Building Bazley's bound for ¹Σ⁺, ³Σ⁺ and ³Π in Li₂H⁵⁺ (line with spacings R and 3R/2, R = 1 bohr)

Two electrons move in the continuum around fixed nuclei: Li(1), H and Li(2) lie on a line in that order, with spacings R and 3R/2, where R = 1. In atomic units Ĥ = h₁ + h₂ + 1/r₁₂, with h = −∇²/2 − 3/r_Li(1) − 1/r_H − 3/r_Li(2). Energies omit the nuclear repulsion, 3/1 + 3/1.5 + 9/2.5 = 8.6. The point group is C∞v, of whose rotations about the z axis only multiples of 45° are used to sort the states. In each of the sectors ¹Σ⁺ (totally symmetric), ³Σ⁺ and ³Π (transforming like x), the levels are E₀ ≤ E₁ ≤ …, with each multiplet counted once. Which configurations carry the lower bound on E₀?

Bounds are rounded outwards (lower ones down, upper ones up), and M's diagonal is rounded up with a margin. Gaps and percentages come from the printed numbers.

The states of h below −1.61 are counted by the eigenvalues above 1 of its Birman–Schwinger kernel. Expanding that in 1518 Sturmians, with a bound on the rest, shows that eigenvalue number 18 is at most 0.954, so there are only 17: 7×σ + 4×π + δ. Gaussian orbitals |i⟩ approximate those, and 5×σ + 3×π + δ more, marked °, allow for correlation. Bounds on their residuals prove h ≥ Σ eᵢ|i⟩⟨i| − 1.61(1 − P), where P projects on all 30. These are the main ones used below, with their radius about the centre of charge, their mean inverse distance from each kind of centre (which shows where they sit) and their e:

orbital | √⟨r²⟩ | ⟨1/r_Li(1)⟩ | ⟨1/r_H⟩ | ⟨1/r_Li(2)⟩ | e
1σ | 1.26 | 2.87 | 1.11 | 0.46 | −6.770
2σ | 1.36 | 0.47 | 0.70 | 2.92 | −6.391
3σ | 1.07 | 1.03 | 1.55 | 0.83 | −4.056
1π | 1.56 | 0.72 | 0.80 | 0.59 | −3.154
4σ | 2.2 | 0.72 | 0.65 | 0.45 | −2.625
2π | 1.9 | 0.62 | 0.61 | 0.70 | −2.587
5σ | 2.5 | 0.45 | 0.48 | 0.75 | −2.405
3π | 2.8 | 0.46 | 0.51 | 0.42 | −1.753
4π | 2.7 | 0.47 | 0.45 | 0.46 | −1.686
8σ° | 2.0 | 0.99 | 1.14 | 0.63 | −1.319
9σ° | 2.2 | 0.66 | 0.70 | 0.98 | −1.096
6π° | 2.3 | 0.65 | 0.96 | 0.52 | −0.729

Without repulsion a configuration has its bare energy, the sum of its e. A state with an electron outside P is only known to lie above −6.770 − 1.61 = −8.380, a ceiling on every bound from these orbitals. Bazley's projection restores part of the repulsion: by Cauchy–Schwarz, 1/r₁₂ is at least the operator that is (Q r₁₂ Q)⁻¹ on a set Q of configurations and 0 elsewhere, so that replacement lowers every level. A bound is set either by an eigenvalue of the matrix inside Q or by something left outside. Q starts from the lowest configuration. Each later step adds the lowest one outside if that holds the bound down, and otherwise the one that gains most at that step. The first few give a certificate: with their bare energies D on a diagonal and a rounded matrix M ≥ Q r₁₂ Q, completing squares in D + M⁻¹ − x leaves as many negative ones as there are eigenvalues below x. That is done with the exact M⁻¹ and shown rounded, without terms under 0.0005, and rounding M and x can leave it a little below the table's row for the same configurations. The conclusions use each table's last row, and not these short certificates.

¹Σ⁺ has 12·13/2 (σ⊗σ) + 7·8/2 (π⊗π) + 2·3/2 (δ⊗δ) = 109 configurations. From above, 256 correlated Gaussians give −12.7412, which leaves 0.7988 to recover from bare (1σ)².

added to Q | its bare energy | bound set by | E₀ ≥ | recovered
(1σ)² | −6.770 − 6.770 = −13.540 | 1σ 2σ | −13.161 | 47.4%
1σ 2σ | −6.770 − 6.391 = −13.161 | (2σ)² | −12.782 | 94.9%
(2σ)² | −6.391 − 6.391 = −12.782 | Q's matrix | −12.762 | 97.4%
2σ 3σ | −6.391 − 4.056 = −10.447 | Q's matrix | −12.759 | 97.8%
1σ 3σ | −6.770 − 4.056 = −10.826 | Q's matrix | −12.756 | 98.1%
1σ 4σ | −6.770 − 2.625 = −9.395 | Q's matrix | −12.754 | 98.4%
1σ 8σ° | −6.770 − 1.319 = −8.089 | Q's matrix | −12.752 | 98.6%
all 109 |  | Q's matrix | −12.746 | 99.4%

For the first four, with x = −12.759:

rows of M | rows of M⁻¹, to four decimals | diagonal of D + M⁻¹ − x
0.805  −0.305  0.065  −0.072 | 1.3107  0.1664  −0.0274  0.0360 | 0.5297
−0.305  2.309  −0.328  0.180 | 0.1664  0.4815  0.1740  −0.0217 | 0.0795
0.065  −0.328  0.817  −0.228 | −0.0274  0.1740  1.3432  0.1690 | 1.3202
−0.072  0.180  −0.228  1.615 | 0.0360  −0.0217  0.1690  0.6471 | 2.9591

The quadratic form is about 2.959(v₄ + 0.012v₁ − 0.007v₂ + 0.057v₃)² + 1.311(v₃ − 0.022v₁ + 0.134v₂)² + 0.529(v₁ + 0.323v₂)² + 0.0008v₂². Outside Q nothing is below 1σ 3σ at −10.826, so E₀ ≥ −12.759. Ignoring everything outside Q, (1σ)² alone, with its own ⟨r₁₂⟩, would give the false −13.540 + 1/0.8040 ≈ −12.296. Using only M's diagonal would give −12.728, which is 0.0132 above the upper bound.

³Σ⁺ has 12·11/2 (σ⊗σ) + 7·6/2 (π⊗π) + 2·1/2 (δ⊗δ) = 88 configurations. From above, 256 correlated Gaussians give −12.7311, which leaves 0.4299 to recover from bare 1σ 2σ.

added to Q | its bare energy | bound set by | E₀ ≥ | recovered
1σ 2σ | −6.770 − 6.391 = −13.161 | Q's matrix | −12.751 | 95.4%
2σ 3σ | −6.391 − 4.056 = −10.447 | Q's matrix | −12.745 | 96.8%
1σ 3σ | −6.770 − 4.056 = −10.826 | Q's matrix | −12.742 | 97.5%
1σ 5σ | −6.770 − 2.405 = −9.175 | Q's matrix | −12.741 | 97.7%
1σ 9σ° | −6.770 − 1.096 = −7.866 | Q's matrix | −12.739 | 98.2%
2σ 4σ | −6.391 − 2.625 = −9.016 | Q's matrix | −12.738 | 98.4%
2σ 8σ° | −6.391 − 1.319 = −7.710 | Q's matrix | −12.737 | 98.6%
all 88 |  | Q's matrix | −12.734 | 99.3%

For the first three, with x = −12.743:

rows of M | rows of M⁻¹, to four decimals | diagonal of D + M⁻¹ − x
2.439  −0.287  −0.178 | 0.4218  0.0693  0.0493 | 0.0038
−0.287  1.742  0.007 | 0.0693  0.5854  0.0054 | 2.8814
−0.178  0.007  1.513 | 0.0493  0.0054  0.6667 | 2.5837

The quadratic form is about 2.881(v₂ + 0.024v₁ + 0.002v₃)² + 2.584(v₃ + 0.019v₁)² + 0.0012v₁². Outside Q nothing is below 1σ 4σ at −9.395, so E₀ ≥ −12.743, against the table's −12.742.

³Π has 12·7 (σ⊗π) + 7·2 (π⊗δ) = 98 configurations. From above, 256 correlated Gaussians give −9.3267, which leaves 0.5973 to recover from bare 1σ 1π.

added to Q | its bare energy | bound set by | E₀ ≥ | recovered
1σ 1π | −6.770 − 3.154 = −9.924 | 2σ 1π | −9.545 | 63.5%
2σ 1π | −6.391 − 3.154 = −9.545 | Q's matrix | −9.368 | 93.1%
1σ 3π | −6.770 − 1.753 = −8.523 | Q's matrix | −9.361 | 94.3%
1σ 6π° | −6.770 − 0.729 = −7.499 | 1σ 2π | −9.357 | 94.9%
1σ 2π | −6.770 − 2.587 = −9.357 | Q's matrix | −9.357 | 94.9%
1π 4σ | −3.154 − 2.625 = −5.779 | Q's matrix | −9.354 | 95.4%
1σ 4π | −6.770 − 1.686 = −8.456 | Q's matrix | −9.352 | 95.8%
all 98 |  | Q's matrix | −9.333 | 98.9%

For the first three, with x = −9.362:

rows of M | rows of M⁻¹, to four decimals | diagonal of D + M⁻¹ − x
1.798  −0.043  −0.290 | 0.5660  0.0115  0.0595 | 0.0040
−0.043  2.068  0.010 | 0.0115  0.4838  −0.0005 | 0.3008
−0.290  0.010  2.759 | 0.0595  −0.0005  0.3687 | 1.2077

The quadratic form is about 1.208(v₃ + 0.049v₁)² + 0.301(v₂ + 0.038v₁)² + 0.0007v₁². Outside Q nothing is below 1σ 2π at −9.357, so E₀ ≥ −9.362, against the table's −9.361.

Taking out of the full Q every configuration with an orbital of one symmetry lowers the bounds by:

orbitals | ¹Σ⁺ | ³Σ⁺ | ³Π
σ | 0.794 (to bare (1σ)²) | 0.427 (to bare 1σ 2σ) | 0.591 (to bare 1σ 1π)
π | 0.001 | 0.001 | 0.591 (to bare 1σ 1π)
δ | under 0.001 | under 0.001 | 0.003

The full bounds took 15 s. In the vector that attains each (uncertified), the slack comes from the projected repulsion and from replacing h by e. Those two parts reach from the unrounded bound up to that vector's own true energy, and so need not add up to the gap to the Gaussians' upper bound. That gap is also given relative to the ionization energy (the ion's ground energy, from a separate trial function, less this level's upper bound: −6.769 + 12.741 = 5.972 for ¹Σ⁺, −6.769 + 12.731 = 5.962 for ³Σ⁺, −6.769 + 9.326 = 2.557 for ³Π).

sector | leading weights | true − projected repulsion | ⟨h₁ + h₂⟩ − bare | gap
¹Σ⁺ | 1σ 2σ 0.893, (1σ)² 0.085, (2σ)² 0.019 | 0.4395 − 0.4379 = 0.0016 | 0.0026 | 0.0048 (0.080%)
³Σ⁺ | 1σ 2σ 0.998, 2σ 3σ 0.00057, 1σ 3σ 0.00034 | 0.4242 − 0.4238 = 0.0004 | 0.0026 | 0.0029 (0.049%)
³Π | 1σ 1π 0.911, 1σ 2π 0.078, 1σ 3π 0.0037 | 0.5361 − 0.5321 = 0.0040 | 0.0029 | 0.0063 (0.25%)